A wire network of four cells at flux 3/10 per square

· · · 1 · · ·
· 2 2 1 1 1 1
3 2 2 1 1 1 ·
· 4 · · · · ·

Equal digits mark the unit squares of one cell, and thin wires follow the cells' outlines. With f = 3/10 flux quanta per square, bound the lowest eigenvalue λ of (−i d/ds − a)², where a is the vector potential along a wire and junctions are Kirchhoff. In a superconductor, λ sets the Little–Parks shift of Tc.

Bounds are rounded outwards (lower ones down, upper ones up). Percentages come from the printed bounds.

From the picture's lower left corner, the junctions are at A(3, 3), B(1, 2), C(1, 1), D(2, 1), E(3, 1). A ring of length P whose flux is δ from an integer costs at least (2πδ/P)². Share out each wire's kinetic energy among rings:

cells enclosed | wires | P | flux | level | share | share×level ≥
1 | AE AE′ | 14 | 12/5 | 4π²/1225 | 3/4 | 0.0241
3 | BC BC′ | 4 | 3/10 | 9π²/400 | 1/4 | 0.0555
4 | CD CD′ | 4 | 3/10 | 9π²/400 | 1/4 | 0.0555
1, 2 | AB AE′ BC CD DE | 18 | 18/5 | 4π²/2025 | 1/4 | 0.0048
2, 3 | AB AE BC′ CD DE | 10 | 3/2 | π²/100 | 1/4 | 0.0246

No wire's shares may exceed 1 in all, and each wire collects share×level from every ring through it. The phase θ is for later.

wire | cells beside it | ℓ | θ = 2πf∫x dy | share used | cost per probability
AB | 2 | 3 | −3π/5 | 1/2 | 0.0048 + 0.0246 = 0.0294
AE | 1, 2 | 2 | −18π/5 | 1 | 0.0241 + 0.0246 = 0.0487
AE′ | 1 | 12 | −42π/5 | 1 | 0.0241 + 0.0048 = 0.0289
BC | 2, 3 | 1 | −3π/5 | 1/2 | 0.0555 + 0.0048 = 0.0603
BC′ | 3 | 3 | 0 | 1/2 | 0.0555 + 0.0246 = 0.0801
CD | 2, 4 | 1 | 0 | 3/4 | 0.0555 + 0.0048 + 0.0246 = 0.0849
CD′ | 4 | 3 | 3π/5 | 1/4 | 0.0555
DE | 2 | 1 | 0 | 1/2 | 0.0048 + 0.0246 = 0.0294

The cheapest wire bounds the whole, so λ ≥ 0.0289, set by AE′. From above, London's trial state has constant modulus. If its phase winds (2, 1, 0, 0) times around the cells, its loop currents 2πj obey Kirchhoff's equations, with lengths as resistances and winding − flux as the source:

14j₁ − 2j₂ = 2 − 12/5
−2j₁ + 8j₂ − j₃ − j₄ = 1 − 6/5
−j₂ + 4j₃ = −3/10
−j₂ + 4j₄ = −3/10

Thus j ≈ (−0.03663, −0.05644, −0.08911, −0.08911), and Σj×(right side) ≈ 0.07941. Times 4π², over the total length 26, this gives λ ≤ 0.1206. The windings (3, 1, 0, 0) give the next-lowest value, 0.1221.

Solving on each wire gives an exact count. The levels below k² number Σ⌊kℓ/π⌋ plus the negative pivots of the Hermitian matrix with diagonal Σ cot kℓ and off-diagonals −Σexp(iθ)/sin kℓ.

Here every kℓ is below π, so only the pivots count.

k | pivots, A to E | count
0.2245 | 1.25, 4.82, 7.47, 7.56, 0.0045 | 0
0.2246 | 1.24, 4.81, 7.46, 7.55, −0.030 | 1

The count gives 0.050400 ≤ λ ≤ 0.050446. The rings reach 57% of that upper bound, and London's exceeds it by 139%.

The three methods at this and other fields:

flux f | rings' bound, best shares | λ | London's bound | windings
1/16 | 0.0187 | 0.0368 to 0.0369 | 0.0394 | (1, 0, 0, 0)
1/8 | 0.0187 | 0.0298 to 0.0299 | 0.0522 | (1, 1, 0, 0)
3/16 | 0.0290 | 0.0508 to 0.0509 | 0.0554 | (1, 1, 0, 0)
1/4 | 0.0142 | 0.0239 to 0.0240 | 0.0508 | (2, 1, 0, 0)
3/10 | 0.0290 | 0.050400 to 0.050446 | 0.121 | (2, 1, 0, 0)
3/8 | 0.0239 | 0.0317 to 0.0318 | 0.128 | (3, 2, 0, 0)
1/2 | 0.0197 | 0.0301 to 0.0303 | 0.190 | (4, 2, 0, 1)